Consistent marginals for the spin-½ Ising trimerized chain with a field along z

Each cell n ∈ ℤ has spins aₙ, bₙ and cₙ of length ½ (ħ = 1), and

H = Σₙ [−aˣₙbˣₙ − bˣₙcˣₙ + cˣₙaˣₙ₊₁ − 0.75 (aᶻₙ + bᶻₙ + cᶻₙ)].

Bound the ground-state energy per cell, e, by requiring a cluster's density matrix to look translation invariant.

Gaps and percentages come from the printed, rounded numbers, unless stated otherwise.

On the consecutive sites a₁, b₁, c₁, a₂, b₂, c₂ (written a₁…c₂), sharing each term equally among its copies gives

K = −(1/2) (aˣ₁bˣ₁ + aˣ₂bˣ₂ + bˣ₁cˣ₁ + bˣ₂cˣ₂) + cˣ₁aˣ₂ − (3/8) (aᶻ₁ + aᶻ₂ + bᶻ₁ + bᶻ₂ + cᶻ₁ + cᶻ₂),

whose translates add up to H. The sectors of K begin at −1.2920 for even parity of the number of steps down from all spins up and −1.167 for odd. So e ≥ −1.2920 (bounds are verified and rounded outwards). Averaged over translations, the true state has the same reduced density matrix (marginal) on a₁b₁c₁ and a₂b₂c₂, and minimizing ⟨K⟩ under that condition raises the bound to −1.2572. To see what matters, each row below requires one more operator to have the same mean on all its copies in the cluster. Each was picked for its gain and simplicity, from up to 13 tried at that step.

operator | copies' means in the previous optimal density matrix | e ≥ | part of the full gain so far | lost if only this row is dropped (from unrounded values)
aᶻₙ | 0.47, 0.37 | −1.2787 | 38% | 10%
bᶻₙcᶻₙ | 0.185, 0.236 | −1.2619 | 86% | 8%
cᶻₙ | 0.421, 0.454 | −1.2602 | 91% | 10%
aᶻₙbᶻₙ | 0.222, 0.203 | −1.2575 | 99% | 8%

The multipliers of these conditions add terms that cancel between translates. Rounded, they give the certificate

K′ = −0.5 aˣ₁bˣ₁ − 0.5 aˣ₂bˣ₂ − 0.5 bˣ₁cˣ₁ − 0.5 bˣ₂cˣ₂ + cˣ₁aˣ₂ − 0.2 aᶻ₁ − 0.55 aᶻ₂ − 0.375 bᶻ₁ − 0.375 bᶻ₂ − 0.55 cᶻ₁ − 0.2 cᶻ₂ − 0.3 bᶻ₁cᶻ₁ + 0.3 bᶻ₂cᶻ₂ + 0.3 aᶻ₁bᶻ₁ − 0.3 aᶻ₂bᶻ₂.

The sectors of K′ begin at −1.25774 for even parity and −1.234 for odd. So e ≥ −1.2578. The last row's −1.2575 uses the multipliers before rounding, and the full −1.2572 uses all the conditions, in separate certificates.

Matrix-product states of bond dimension χ give e ≤ −1.25380 (χ = 2) and −1.25394 (χ = 4 to 32). The best product state found has −1.17188, so the correlation energy is about 0.08206. The table's three lower bounds impose no condition, equal means for the terms of H, and equal marginals. The gap from the third to −1.25394 is given relative to the correlation energy.

best cluster tried of each length | states | no condition | terms of H | marginals | gap | time
a₁…a₂ | 16 | −1.282 | −1.282 | −1.282 | 34% | 0.02 s
a₁…b₂ | 32 | −1.285 | −1.2611 | −1.2611 | 8.7% | 0.03 s
a₁…c₂ | 64 | −1.2920 | −1.2573 | −1.2572 | 4.0% | 0.03 s
a₁…a₃ | 128 | −1.271 | −1.2558 | −1.2557 | 2.1% | 0.08 s
a₁…b₃ | 256 | −1.272 | −1.2551 | −1.25486 | 1.1% | 0.4 s
a₁…c₃ | 512 | −1.275 | −1.25460 | −1.25445 | 0.62% | 2 s

Hence −1.25445 ≤ e ≤ −1.25394. The lower bound comes from the marginals on a₁…c₃, by a separate certificate that is not printed. On a₁…c₃, operators outside H close 23% of the gap left at −1.25460.

uncertified mean | optimum on 6 spins | on 9 | trial state
aˣₙbˣₙ | 0.095 | 0.090 | 0.089
bˣₙcˣₙ | 0.095 | 0.090 | 0.089
cˣₙaˣₙ₊₁ | −0.095 | −0.090 | −0.089
aᶻₙ | 0.433 | 0.437 | 0.439
bᶻₙ | 0.433 | 0.437 | 0.439
cᶻₙ | 0.433 | 0.437 | 0.439
bᶻₙcᶻₙ | 0.212 | 0.215 | 0.217
aᶻₙbᶻₙ | 0.212 | 0.215 | 0.217

The optimum has entropy under 0.01 bits on a₁…c₂ but 0.45 on a₁b₁c₁, a drop that no translation-invariant state can have. On a₁…c₃ the drop is 0.44 bits.

With coefficient g on O = aᶻₙ + bᶻₙ + cᶻₙ, equal marginals within a₁…b₃ and freshly optimized trial states with χ ≤ 16 give:

g | e ≥ | e ≤ | product state | gap | ⟨O⟩ at the optimum | in the trial state
−0.375 | −0.8613 | −0.8598 | −0.8555 | 35% | 0.640 | 0.614
−0.75 | −1.25486 | −1.25394 | −1.17188 | 1.1% | 1.308 | 1.316
−1.125 | −1.771980 | −1.771917 | −1.687500 | 0.075% | 1.423 | 1.423
−1.5 | −2.312956 | −2.312946 | −2.250000 | 0.016% | 1.457 | 1.457
−2.25 | −3.416798 | −3.416796 | −3.375000 | 0.0048% | 1.481 | 1.481